O(4) quantum rotors on the kagome lattice

Each site of the infinite kagome lattice (corner-sharing triangles) has a unit vector n with 4 components, whose squared angular momentum L² has levels l(l + 2). A site has 4 neighbours.
H = ½ Σ L_i² − (2/3) Σ_⟨ij⟩ n_i·n_j.
Bound the ground-state energy per site, e.

Bounds are rounded outwards (lower ones down, upper ones up). Gaps come from the printed bounds.

Write the coupling as −(4/3)n·γn, where the matrix γ has 1/4 on bonds. Then −1 ≤ γ ≤ 1, and dropping L² gives e ≥ −4/3. Next give each bond the share |γ_ij| of its ends' kinetic energy. Its ground state is rotation invariant, and there it is |γ_ij| times the pendulum L² − (8/3) cos θ, with cos θ = n_i·n_j, which is tridiagonal on the zonal harmonics C_l, since cos θ C_l = ((l + 2)C_(l+1) + l C_(l−1))/(2l + 2). Its off-diagonal entries are negative, so putting any positive numbers in place of the C_l bounds it by the least ratio of a row's value to its C_l. Successive ratios C_l/C_(l−1) = 0.201, 0.106, 0.0722, 1, 1, … give at least −0.536. The shares add up to ½ per site, so e ≥ −0.268.

Completing a square gives L_i² ≥ div F_i − F_i² for any tangent field F_i. For a matrix B = b(γ), let F_i be the part of (Bn)_i tangent to the sphere, and s = n_i·(Bn)_i. Then L_i² ≥ 3(B_ii − s) + s² − (Bn)_i², and s² − 3s ≥ −9/4. What is left of H is a quadratic form in unit vectors, which its extreme eigenvalue bounds, so
e ≥ (3/2) tr b − 9/8 − ½ max(b² + (8/3)γ),
with the trace taken per site and the maximum over −1 ≤ γ ≤ 1. Closed walks give tr γ² = 4/4² = 1/4, tr γ³ = 4/4³ = 1/16, tr γ⁴ = 28/4⁴, tr γ⁵ = 60/4⁵ and tr γ⁶ = 264/4⁶, while tr γ = 0.
b = 1.804 − 0.739γ has tr b = 1.804 and b² + (8/3)γ = 3.254416 + (133/375000)γ + 0.546121γ² ≤ 3.8009, so e ≥ −0.320.
b = 1.796 − 0.793γ − 0.239γ² has tr b = 1.73625 and b² + (8/3)γ = 3.225616 − (68171/375000)γ − 0.229639γ² + 0.379054γ³ + 0.057121γ⁴ ≤ 3.2511, so e ≥ −0.147.
b = 1.778 − 0.758γ − 0.219γ² − 0.097γ³ has tr b ≈ 1.71719 and b² + (8/3)γ = 3.161284 − (10793/375000)γ − 0.2042γ² − 0.012928γ³ + 0.195013γ⁴ + 0.042486γ⁵ + 0.009409γ⁶ ≤ 3.1624, so e ≥ −0.131.
The spherical model's b = √(8/3 + 0.3 − (8/3)γ) has tr b ≥ 1.66428 by Gauss quadrature, so e ≥ −0.112.

From above, independent rotors with |ψ|² = exp(κ cos θ) have ⟨cos θ⟩ = m(κ) = I₂(κ)/I₁(κ) and energy (3/8)κm − (4/3)m². No κ that was tried goes below 0. Let h = (8/3)γn. The Jastrow state |ψ|² = exp(½β Σ n·h) has, by parts, the energy ((3/8)β − ½)⟨n·h⟩. Take β = 0.61. Given the neighbours, n·h has the mean |h|m(β|h|). As m(x)/x falls, |h| ≤ 8/3, and ⟨h²⟩ ≥ 16/9 by Griffiths' inequality, ⟨n·h⟩ ≥ (2/3)m(122/75) ≥ 0.2454, and e ≤ −0.066. Let |ψ|² be the distribution of the directions of Gaussian vectors, each component with covariance R = (8/3 + 1.2 − (8/3)γ)^(−1/2). Their correlation ρ ≥ 0.1105 across bonds gives ⟨n_i·n_j⟩ = (9π/32)ρ ₂F₁(½, ½; 3; ρ²) ≥ 0.09773. The kinetic energy is ⅛ of the Fisher information under rotations, which forgetting the lengths can't raise. So it is at most (3/2)(R_ii (R⁻¹)_ii − 1) ≤ 0.06703, and e ≤ 0.06703 − 4/3 × 0.09773 ≤ −0.063.

The table collects the lower bounds, by the degree of b. Gaps to −0.066 are relative to the best trial state's |e|, 0.066.
method | e ≥ | gap | seconds
single bonds | −0.268 | 306% | –
degree 1 | −0.320 | 385% | 0.005
degree 2 | −0.147 | 123% | 0.01
degree 3 | −0.131 | 98% | 0.009
degree 5 | −0.115 | 74% | 0.02
degree 8 | −0.113 | 71% | 0.06
square root | −0.112 | 70% | 0.1
So −0.112 ≤ e ≤ −0.066. Second-order perturbation theory gives −(2 × 4/9)/12 ≈ −0.074, which isn't excluded. Spin waves give −4/3 + 3/2 × 1.557 ≈ 1.00, above a trial state.

With the coupling scaled, and the better lower bound's gap relative to the size of the upper bound:
factor | e ≥ (bonds) | e ≥ (square root) | e ≤ | state | gap
1/8 | −0.00464 | −0.00158 | −0.00115 | Jastrow | 37%
1/4 | −0.01841 | −0.00641 | −0.00459 | Jastrow | 40%
1/2 | −0.0720 | −0.0265 | −0.0179 | Jastrow | 48%
2 | −0.888 | −0.489 | −0.273 | Gaussian | 79%
4 | −2.54 | −1.79 | −1.41 | product | 27%
16 | −15.08 | −13.12 | −12.48 | product | 5.1%